An electron around a charged core in a spherical shell with a Neumann wall: local-energy bounds

In effective atomic units, H = −½∇² + 1/r acts in the 3D continuum region 3 < r < 9, with ψ = 0 at r = 3 and ∂ψ/∂r = 0 at r = 9. Bound E, the lowest level with ℓ = 0, from both sides. Levels are counted within that sector.

Bounds, including intermediate ones, are rounded outwards (lower ones down, upper ones up). Gaps and shortfalls come from the printed numbers.

Since 1/r ≥ 1/9, and the lowest level without it is at least 0.01299, E ≥ 0.1241.

Put r = 3 + 6x and write the radial function as f(x)/r. On 0 < x < 1,
  Hf = [−(1 + 2x)f″ + 24f]/(72 + 144x).
The boundary conditions are f(0) = 0 and f′(1) = (2/3)f(1). If f > 0 inside, E lies between the extremes of the local energy e = Hf/f (Barta). For e to stay finite, f needs f″(0) = 0.

For f = a₀ + a₁x + a₂x² + a₃x³ that means a₀ = 0, a₂ = 0 and 2a₀ − a₁ − 4a₂ − 7a₃ = 0, so f = 7x − x³ = x(7 − x²). Then e = (29 + 2x − 4x²)/(84 + 168x − 12x² − 24x³), which is least at x = 1 and greatest at x = 0, so 0.125 ≤ E ≤ 29/84.

Degree 4 allows:
  f = x(2 + 4x² − 3x³) = 2x + 4x³ − 3x⁴,
  f′ = 2 + 12x² − 12x³,
  f″ = 24x − 36x²,
  (72 + 144x)·Hf = 24x − 12x² + 168x³ − 72x⁴,
  e = (2 − x + 14x² − 6x³)/(12 + 24x + 24x² + 30x³ − 36x⁴).
Expand both polynomials in x^j(1 − x)^(4 − j):
j | numerator | denominator | ratio
0 | 2 | 12 | 0.1667
1 | 7 | 72 | 0.0972
2 | 23 | 168 | 0.1369
3 | 27 | 198 | 0.1364
4 | 9 | 54 | 0.1667
The denominators are positive, so f has no other zero and e is a weighted mean of the ratios. Rows 1 and 0 prove 0.0972 ≤ E ≤ 0.1667. Subdivision sharpens that to 0.1276 ≤ E ≤ 0.1667, with e least near x = 0.26.

Degree 9 does better:
  f = x(9 + 20x² − 36x³ + 50x⁴ − 65x⁵ + 54x⁶ − 25x⁷ + 5x⁸) = 9x + 20x³ − 36x⁴ + 50x⁵ − 65x⁶ + 54x⁷ − 25x⁸ + 5x⁹,
  f′ = 9 + 60x² − 144x³ + 250x⁴ − 390x⁵ + 378x⁶ − 200x⁷ + 45x⁸,
  f″ = 120x − 432x² + 1000x³ − 1950x⁴ + 2268x⁵ − 1400x⁶ + 360x⁷,
  (72 + 144x)·Hf = 96x + 192x² + 344x³ − 914x⁴ + 2832x⁵ − 4696x⁶ + 3736x⁷ − 1320x⁸ + 120x⁹,
  e = (48 + 96x + 172x² − 457x³ + 1416x⁴ − 2348x⁵ + 1868x⁶ − 660x⁷ + 60x⁸)/(324 + 648x + 720x² + 144x³ − 792x⁴ + 1260x⁵ − 2736x⁶ + 2988x⁷ − 1620x⁸ + 360x⁹).
Expand both polynomials in x^j(1 − x)^(9 − j):
j | numerator | denominator | ratio
0 | 48 | 324 | 0.14815
1 | 528 | 3564 | 0.14815
2 | 2668 | 17568 | 0.15187
3 | 7467 | 50544 | 0.14773
4 | 13710 | 92304 | 0.14853
5 | 16665 | 110844 | 0.15035
6 | 12924 | 85968 | 0.15034
7 | 6189 | 41508 | 0.14910
8 | 1694 | 11232 | 0.15082
9 | 195 | 1296 | 0.15046
Rows 3 and 2 prove 0.14773 ≤ E ≤ 0.15187. Subdivision sharpens that to 0.14814 ≤ E ≤ 0.15051, with e least at x = 0.

The next level in the sector is Δ ≈ 0.317 higher. Polynomials fitted to flatten e about a numerical solution's energy, checked exactly, give:
degree | lower | upper | gap/Δ | seconds
5 | 0.142 | 0.159 | 0.054 | 0.007
7 | 0.1490 | 0.1513 | 0.0073 | 0.01
9 | 0.14999 | 0.15020 | 6.6e-4 | 0.01
11 | 0.150080 | 0.150099 | 6.0e-5 | 0.02
14 | 0.15008938 | 0.15008980 | 1.3e-6 | 0.02
17 | 0.1500895837 | 0.1500895928 | 2.9e-8 | 0.03

At E ≈ 0.1501 the eigenfunction's series begins x + 2.20x³ − 4x⁴ + 6.25x⁵, and f/9 begins x + 2.22x³ − 4x⁴ + 5.56x⁵. The printed f of degree 9 has ⟨r⟩ ≈ 7.594, against 7.592 for the eigenfunction (both uncertified). Its bounds are 0.0075 Δ apart, while its mean energy is only 1.1e-6 Δ above E (from unrounded values). The comparison bound falls short of the best upper bound by 0.082 Δ (potential's minimum).

The sector's lowest level of H + gr² is concave in g, with slope ⟨r²⟩. Local-energy bounds put it above 0.155964 at g = 0.0001, above 0.144200 at g = −0.0001 and below 0.150090 at g = 0. The two chords give 58.74 ≤ ⟨r²⟩ ≤ 58.90.